Which solvable potential comes closest to the Morse potential?

In the continuum in three dimensions, H = −∇² + V(r) (ħ = 1, mass ½), with V(r) = 300(5e^(−2r) − 2e^(−r)). With n radial nodes, bound the levels (n = 1, ℓ = 2), (n = 2, ℓ = 1), (n = 0, ℓ = 4) and (n = 2, ℓ = 3) by pointwise comparison with solvable potentials. Errors, in brackets, are relative to the binding energy.

Bounds are rounded outwards (lower ones down, upper ones up). Errors and the gap come from the printed numbers.

Let U be V plus the centrifugal term. If U − W ≥ c everywhere, min–max puts each level above c plus W's level, and U − W ≤ c puts it below. Each c is proved in interval arithmetic, for rounded parameters. Only some of the forms tried are listed. On each side the last is the best, leaving aside any that barely improves on a simpler one. Errors are measured from the middle of the node count's interval.

For n = 1, ℓ = 2, U = 300(5e^(−2r) − 2e^(−r)) + 6/r², and a validated node count gives −37.067 < E < −37.066.
- The Coulomb form, W = s(s − 1)/r² − b/r, has the level −b²/(2n + 2s)². With s = 3 and b = 19: W = 6/r² − 19/r and U − W ≥ −48.42, tightest at r ≈ 1.7. Adding −(19/8)² ≈ −5.64 gives E ≥ −54.1 (46%).
- The Morse form, W = α²b²(e^(−2α(r − s)) − 2e^(−α(r − s))), has the level −α²(b − n − ½)² if b > n + ½, on the whole line, which only lowers it. With α = 1, s = 1.63 and b = 7.6: W = 57.76[e^(−2(r − 1.63)) − 2e^(−(r − 1.63))] and U − W ≥ 0, tightest at r ≈ 1.9 and ∞. Adding −(1·6.1)² ≈ −37.210 gives E ≥ −37.21 (0.39%).
- From below, the search found no gain from moving s away from 3 in the Coulomb form.
- Kratzer, with s = 20.8 and b = 508: W = 411.84/r² − 508/r and U − W ≤ 99.129, tightest at r ≈ 1.5 and 2.5. Adding −(508/43.6)² ≈ −135.755 gives E ≤ −36.62 (1.2%).
- The Pöschl–Teller form, W = α²s(s − 1)/sinh²(αr) − α²b(b + 1) sech²(αr), has the level −α²(b − s − 2n)² if b > s + 2n. With α = 0.48, s = 12.8 and b = 28.2: W = 34.799616/sinh²(0.48r) − 189.720576 sech²(0.48r) and U − W ≤ 4.456, tightest at r ≈ 2.3. Adding −(0.48·13.4)² ≈ −41.371 gives E ≤ −36.91 (0.42%).
The gap is 0.81%. This is how far the two best curves lie from U:
r | 1.1 | 1.4 | 2.1 | 2.4 | 2.8
probability inside r | 2% | 18% | 49% | 81% | 98%
Morse, below | 0.985 | 0.215 | 0.018 | 0.060 | 0.116
Pöschl–Teller, above | 1.556 | 0.070 | 0.040 | 0.011 | 0.278

For n = 2, ℓ = 1, U = 300(5e^(−2r) − 2e^(−r)) + 2/r², and a validated node count gives −26.947 < E < −26.946.
- Morse, with α = 1, s = 1.62 and b = 7.68: W = 58.9824[e^(−2(r − 1.62)) − 2e^(−(r − 1.62))] and U − W ≥ −0.339, tightest at r ≈ 1.2. Adding −(1·5.18)² ≈ −26.832 gives E ≥ −27.18 (0.87%).
- The pseudoharmonic form, W = s(s − 1)/r² + b²r², has the level b(4n + 2s + 1). With s = 10.2 and b = 3.2: W = 93.84/r² + 10.24r² and U − W ≤ −116.55, tightest at r ≈ 0.82 and 2.3. Adding 3.2·29.4 ≈ 94.08 gives E ≤ −22.4 (17%).
- Kratzer, with s = 20 and b = 477: W = 380/r² − 477/r and U − W ≤ 91.271, tightest at r ≈ 1.3 and 2.7. Adding −(477/44)² ≈ −117.525 gives E ≤ −26.25 (2.6%).
- Pöschl–Teller, with α = 0.49, s = 12.7 and b = 27.6: W = 35.676459/sinh²(0.49r) − 189.525336 sech²(0.49r) and U − W ≤ 1.887, tightest at r ≈ 2.7. Adding −(0.49·10.9)² ≈ −28.526 gives E ≤ −26.63 (1.2%).

For n = 0, ℓ = 4, U = 300(5e^(−2r) − 2e^(−r)) + 20/r², and a validated node count gives −45.5033 < E < −45.5032.
- Coulomb, with s = 5 and b = 29.1: W = 20/r² − 29.1/r and U − W ≥ −42.44, tightest at r ≈ 1.7. Adding −(29.1/10)² ≈ −8.47 gives E ≥ −51.0 (12%).
- Pöschl–Teller, with α = 0.24, s = 5 and b = 34.2: W = 1.152/sinh²(0.24r) − 69.341184 sech²(0.24r) and U − W ≥ −0.23, tightest at r ≈ 1.7 and ∞. Adding −(0.24·29.2)² ≈ −49.11 gives E ≥ −49.4 (8.6%).
- Morse, with α = 1, s = 1.69 and b = 7.25: W = 52.5625[e^(−2(r − 1.69)) − 2e^(−(r − 1.69))] and U − W ≥ −0.087, tightest at r ≈ 1.6. Adding −(1·6.75)² ≈ −45.563 gives E ≥ −45.65 (0.32%).
- Kratzer, with s = 21.6 and b = 529: W = 444.96/r² − 529/r and U − W ≤ 104.636, tightest at r ≈ 1.6. Adding −(529/43.2)² ≈ −149.949 gives E ≤ −45.31 (0.42%).
- Pöschl–Teller, with α = 0.48, s = 13.5 and b = 28.5: W = 38.88/sinh²(0.48r) − 193.7088 sech²(0.48r) and U − W ≤ 6.3993, tightest at r ≈ 1.5. Adding −(0.48·15)² ≈ −51.8400 gives E ≤ −45.440 (0.14%).

For n = 2, ℓ = 3, U = 300(5e^(−2r) − 2e^(−r)) + 12/r², and a validated node count gives −24.192 < E < −24.191.
- Pöschl–Teller, with α = 0.32, s = 4 and b = 27.3: W = 1.2288/sinh²(0.32r) − 79.113216 sech²(0.32r) and U − W ≥ −0.11, tightest at r ≈ 1.8 and ∞. Adding −(0.32·19.3)² ≈ −38.14 gives E ≥ −38.3 (58%).
- Morse, with α = 1, s = 1.66 and b = 7.45: W = 55.5025[e^(−2(r − 1.66)) − 2e^(−(r − 1.66))] and U − W ≥ −0.033, tightest at r ≈ 1.5 and ∞. Adding −(1·4.95)² ≈ −24.503 gives E ≥ −24.54 (1.4%).
- Pseudoharmonic, with s = 10.6 and b = 3.11: W = 101.76/r² + 9.6721r² and U − W ≤ −113.19, tightest at r ≈ 0.80 and 2.3. Adding 3.11·30.2 ≈ 93.92 gives E ≤ −19.2 (21%).
- Kratzer, with s = 20.3 and b = 479: W = 391.79/r² − 479/r and U − W ≤ 91.77, tightest at r ≈ 2.6. Adding −(479/44.6)² ≈ −115.346 gives E ≤ −23.57 (2.6%).
- Pöschl–Teller, with α = 0.49, s = 13.1 and b = 27.6: W = 38.058251/sinh²(0.49r) − 189.525336 sech²(0.49r) and U − W ≤ 2.486, tightest at r ≈ 2.6. Adding −(0.49·10.5)² ≈ −26.471 gives E ≤ −23.98 (0.87%).

By these comparisons, the step from (n = 0, ℓ = 4) up to (n = 1, ℓ = 2) is between 8.23 and 8.74, which proves their order.